Quantum Max Cut on a bipartite graph with 12 vertices and 18 edges

On 12 qubits, hᵢⱼ = (1 − SWAPᵢⱼ)/2 projects on a singlet. Bound the top eigenvalue λ of Σ hᵢⱼ over the 18 edges 1–2, 1–4, 2–3, 2–5, 2–11, 3–4, 4–5, 4–11, 5–6, 6–7, 6–9, 7–8, 7–10, 7–12, 8–9, 9–10, 9–12, 11–12.

Bounds are rounded outwards (lower ones down, upper ones up). Percentages come from the printed bounds, and the share of λ that the matching achieves is rounded down.

Any state's score bounds λ from below. A maximum cut, {1,3,5,7,9,11} | {2,4,6,8,10,12}, takes every edge, and scores 18/2 as a product state. Singlets on the matching 1–4, 2–3, 5–6, 7–8, 9–10, 11–12 leave 1/4 on the other edges, and score 6 + 12/4 = 9.

From above, a star of d edges has Σh ≤ (d+1)/2, so the positive parts of 2⟨h⟩ − 1 form a fractional matching. Its dual, yᵢ + yⱼ ≥ 1 with y = 1 on {1,3,5,7,9,11} (0 elsewhere), gives λ ≤ (18 + 6)/2 = 12.

Squares of Hermitian operators are nonnegative, and expand by h² = h and {hᵢⱼ, hᵢₖ} = (hᵢⱼ + hᵢₖ − hⱼₖ)/2. Images are under the 64 symmetries generated by (1 3), (8 10), (7 9), (5 11)(6 12), (2 4) and (1 8)(2 7)(3 10)(4 9)(5 6)(11 12).
  (10 − 5(h₁,₂ + h₂,₃) − 3(h₂,₅ + h₂,₁₁))² = 100 − 47.5(h₁,₂ + h₂,₃) − 31.5(h₂,₅ + h₂,₁₁) − 12.5h₁,₃ − 7.5(h₁,₅ + h₁,₁₁ + h₃,₅ + h₃,₁₁) − 4.5h₅,₁₁, weight 17, 4 images
  (8 − 3(h₂,₅ + h₄,₅) − 5h₅,₆)² = 64 − 27(h₂,₅ + h₄,₅) − 40h₅,₆ − 4.5h₂,₄ − 7.5(h₂,₆ + h₄,₆), weight 10, 4 images
The weighted sum is ≥ 0, with constant 4×17×100 + 4×10×64 = 9360. Dropping non-edges, each coefficient of −h should reach 807:
  8 edges like 1–2: 17×47.5 = 807.5
  8 edges like 2–5: 17×31.5 + 10×27 = 805.5, short by 1.5 each
  5–6, 11–12: 2×10×40 = 800, short by 7 each
Since h ≤ 1, λ ≤ (9360 + 26)/807 < 11.6308.

Diagonalization certifies 11.26673 ≤ λ ≤ 11.26674. Measured from the lower end, the stars are 6.5% off and these squares 3.2%. At level k of a hierarchy, a semidefinite program finds the best sum of squares of degree-k polynomials in Paulis or swaps:
  Pauli level 1 (13 moments): λ ≤ 18.0001, 60% off
  swap level 1 (139 moments, 0.1 s): λ ≤ 11.3112, 0.39% off
  Pauli level 2 (139 moments, 0.2 s): λ ≤ 11.2869, 0.18% off
  swap level 1 plus products of two edges (313 moments, 0.5 s): λ ≤ 11.26674, <0.001% off

Uncertified ⟨h⟩ at swap level 1 (in brackets, the top eigenstate), for one edge of each symmetry class: 0.67 (0.67) on 1–2, 0.56 (0.56) on 2–5, 0.75 (0.72) on 5–6.

Total spin 6 scores 0. For each lower total spin S, the top eigenvalue, and its bound from swap level 1 with ⟨hS²⟩ = S(S+1)⟨h⟩ imposed:
  S = 5, irrep [11,1], dimension 12 − 1 = 11: x/2 ≈ 3.247, where x³ − 10x² + 24x − 8 = 0; bound 3.341
  S = 4, irrep [10,2], dimension 66 − 12 = 54: 6.250; bound 6.455
  S = 3, irrep [9,3], dimension 220 − 66 = 154: 8.450; bound 8.797
  S = 2, irrep [8,4], dimension 495 − 220 = 275: 10.349; bound 10.443
  S = 1, irrep [7,5], dimension 792 − 495 = 297: 11.010; bound 11.141
  S = 0, irrep [6,6], dimension 924 − 792 = 132: 11.267; bound 11.311
Only S = 0 has a bound reaching λ.

By the printed squares alone, the matching achieves 9/11.6308 ≥ 77.3% of λ.